Order of two Bloch levels at Γ in a body-centred orthorhombic lattice with space group Ibam

A particle in the infinite continuum has H = −∇² + V, with

V = −6 C₁ + 6 C₂
C₁ = sin 2x sin y cos z
C₂ = cos x cos y cos 2z

The coordinates are the phases bᵢ·r of the conventional cell's reciprocal basis, so ∇² = ∂x² + 0.75∂y² + 1.25∂z², with energies in units of ħ²b₁²/2m. Reciprocal vectors G = (h, j, l) have integer entries with h + j + l even, and |G|² = h² + 0.75j² + 1.25l².

At Bloch vector k = (0, 0, 0), sector A is even under (x, y, z) → (−x, y, z + π), and odd under (x, −y, −z + π) and (x, −y, z + π). Sector B is even under (x, y, −z), and odd under (−x, y, z + π) and (x, −y, z + π). Bound their lowest levels, E_A and E_B, and Δ = E_B − E_A.

Bounds are rounded outwards (lower ones down, upper ones up). Percentages, and bounds on Δ for this V, come from the printed numbers.

Term by term V ≥ −(6×1 + 6×1) = −12, and subdividing the cell proves V ≥ v = −7.51.

Sector A has symmetrized waves of kinetic energy 1.75, 2.25, 3, …, of which twelve are needed.

function | kinetic energy t | mean square
f₁ = cos x sin y | 1.75 | 1/4
f₂ = sin x cos z | 2.25 | 1/4
f₃ = sin x cos 2y cos z | 5.25 | 1/8
f₄ = sin 2x cos y cos z | 6 | 1/8
f₅ = cos x sin y cos 2z | 6.75 | 1/8
f₆ = sin 2y cos 2z | 8 | 1/4
f₇ = cos 3x sin y | 9.75 | 1/4
f₈ = sin 3x cos z | 10.25 | 1/4
f₉ = cos 2x sin 2y cos 2z | 12 | 1/8
f₁₀ = sin 3x cos 2y cos z | 13.25 | 1/8
f₁₁ = cos 3x sin y cos 2z | 14.75 | 1/8
f₁₂ = sin 2x cos y cos 3z | 16 | 1/8

C₁f₁ = (1/4) f₂ − (1/4) f₃ + (1/4) f₈ − (1/4) f₁₀
C₂f₁ = (1/4) f₆ + (1/4) f₉
Vf₁ = −1.5 f₂ + 1.5 f₃ + 1.5 f₆ − 1.5 f₈ + 1.5 f₉ + 1.5 f₁₀
C₁f₂ = (1/4) f₁ + (1/4) f₅ − (1/4) f₇ − (1/4) f₁₁
C₂f₂ = (1/4) f₄ + (1/4) f₁₂
Vf₂ = −1.5 f₁ + 1.5 f₄ − 1.5 f₅ + 1.5 f₇ + 1.5 f₁₁ + 1.5 f₁₂

So f₁ has energy θ = 1.75, and squared couplings (after normalization) w₂ = 1.5² = 2.25, w₃ = 1.5²/2 = 1.125, w₆ = 1.5² = 2.25, w₈ = 1.5² = 2.25, w₉ = 1.5²/2 = 1.125 and w₁₀ = 1.5²/2 = 1.125. Orthogonal to f₁ and f₂, H ≥ t + v ≥ 3 − 7.51 = −4.51. So E = −4.52 is a lower bound if the Schur complement of H − E on f₁ and f₂ is nonnegative. Each other function lowers that by at most the product of its couplings over t + v − E, which leaves 1/4 × [[a, b], [b, c]], with
a = 6.27 − 1.125/2.26 − 2.25/5.01 − 2.25/7.26 − 1.125/9.01 − 1.125/10.26 ≥ 4.778
c = 6.77 − 1.125/3.01 − 1.125/3.76 − 2.25/6.76 − 1.125/11.76 − 1.125/13.01 ≥ 5.582
b = −1.5
As a > 0 and ac ≥ b², E_A ≥ −4.52. From above, f₁ + u f₂ has energy (1.75 − 3 u + 2.25 u²)/(1 + u²), and u = 0.85 gives E_A ≤ 0.48.

Sector B starts at t = 1.75, 2, 2.25, …, of which 13 are needed.

function | t | mean square
g₁ = sin x sin y | 1.75 | 1/4
g₂ = cos y cos z | 2 | 1/4
g₃ = cos x cos z | 2.25 | 1/4
g₄ = cos x cos 2y cos z | 5.25 | 1/8
g₅ = cos 2x cos y cos z | 6 | 1/8
g₆ = sin x sin y cos 2z | 6.75 | 1/8
g₇ = sin 3x sin y | 9.75 | 1/4
g₈ = cos 3x cos z | 10.25 | 1/4
g₉ = sin 2x sin 2y cos 2z | 12 | 1/8
g₁₀ = cos y cos 3z | 12 | 1/4
g₁₁ = cos 3x cos 2y cos z | 13.25 | 1/8
g₁₂ = sin 3x sin y cos 2z | 14.75 | 1/8
g₁₃ = cos 2x cos y cos 3z | 16 | 1/8

C₁g₁ = (1/4) g₃ − (1/4) g₄ − (1/4) g₈ + (1/4) g₁₁
C₂g₁ = (1/4) g₉
Vg₁ = −1.5 g₃ + 1.5 g₄ + 1.5 g₈ + 1.5 g₉ − 1.5 g₁₁
C₁g₃ = (1/4) g₁ + (1/4) g₆ + (1/4) g₇ + (1/4) g₁₂
C₂g₃ = (1/4) g₂ + (1/4) g₅ + (1/4) g₁₀ + (1/4) g₁₃
Vg₃ = −1.5 g₁ + 1.5 g₂ + 1.5 g₅ − 1.5 g₆ − 1.5 g₇ + 1.5 g₁₀ − 1.5 g₁₂ + 1.5 g₁₃

Here θ = 1.75, and w₃ = 1.5² = 2.25, w₄ = 1.5²/2 = 1.125, w₈ = 1.5² = 2.25, w₉ = 1.5²/2 = 1.125 and w₁₁ = 1.5²/2 = 1.125. Keeping g₁ and g₃, with E = −5.85 below 2 − 7.51:
a = 7.6 − 1.125/3.59 − 2.25/8.59 − 1.125/10.34 − 1.125/11.59 ≥ 6.818
c = 8.1 − 2.25/0.34 − 1.125/4.34 − 1.125/5.09 − 2.25/8.09 − 2.25/10.34 − 1.125/13.09 − 1.125/14.34 ≥ 0.341
b = −1.5
As a > 0 and ac ≥ b², E_B ≥ −5.85. From above, g₁ + u g₃ has energy (1.75 − 3 u + 2.25 u²)/(1 + u²), and u = 0.85 gives E_B ≤ 0.48.

So far −6.33 ≤ Δ ≤ 5, which leaves the order open. Now let P project on a sector's n functions of least kinetic energy, listed above or not. Ritz's upper bound ignores the rest. Schur's lower bound keeps the couplings to them, but lowers V to −7.51 among them. Aronszajn's lowers W = V + 7.51 ≥ 0 to WP(PWP)⁻¹PW, and also bounds the second level, which Temple's inequality needs.

sector | n | Ritz (upper) | Schur | Aronszajn | Temple | (upper − best lower)/splitting | time
A | 1 | 1.75 | −5.63 | −5.29 | no bound | 1971% | 4 ms
A | 3 | 0.48 | −2.87 | −2.47 | no bound | 826% | 4 ms
A | 7 | 0.14 | −1.74 | −1.30 | −377.05 | 403% | 4 ms
A | 16 | −0.41 | −0.71 | −0.67 | −1.82 | 73% | 5 ms
A | 38 | −0.561 | −0.576 | −0.575 | −0.715 | 3.9% | 8 ms
A | 84 | −0.57182 | −0.57205 | −0.57204 | −0.57626 | 0.062% | 17 ms
A | 186 | −0.57201399 | −0.57201457 | −0.57201457 | −0.57203447 | 0.00016% | 60 ms
B | 1 | 1.75 | −5.61 | −5.52 | no bound | 2036% | 3 ms
B | 3 | −0.07 | −2.87 | −2.50 | no bound | 680% | 5 ms
B | 7 | −0.33 | −1.55 | −1.31 | −27.89 | 274% | 5 ms
B | 16 | −0.77 | −1.05 | −1.02 | −2.54 | 70% | 4 ms
B | 38 | −0.917 | −0.933 | −0.932 | −1.129 | 4.2% | 9 ms
B | 84 | −0.92901 | −0.92917 | −0.92916 | −0.93299 | 0.042% | 19 ms
B | 185 | −0.92914310 | −0.92914367 | −0.92914367 | −0.92916772 | 0.00016% | 62 ms

Hence −0.35712968 ≤ Δ ≤ −0.35712853, and B is lower. Among all the levels at this k (uncertified), E_A is band 3 and E_B is band 2.

First-order perturbation theory gives Δ = 0, missing the splitting. Second order gives 1.75 − 2.25/0.5 − 1.125/3.5 − 2.25/6.25 − 2.25/8.5 − 1.125/10.25 − 1.125/11.5 ≈ −3.904 for A, which is provably too low, by about 933% of |Δ|. For B it gives 1.75 − 2.25/0.5 − 1.125/3.5 − 2.25/8.5 − 1.125/10.25 − 1.125/11.5 ≈ −3.544, which is provably too low, by about 732% of |Δ|.

By Hellmann–Feynman, ⟨C⟩ is a level's slope in that term's amplitude. Every term has mean 0 in f₁ and g₁. The means in the converged states are uncertified, and the last column is proved.

term | mean in state A | in state B | Δ without the term
C₁ | 0.44 | 0.33 | [−1.27, −1.26]
C₂ | −0.14 | −0.29 | [−0.000001, 0.000001]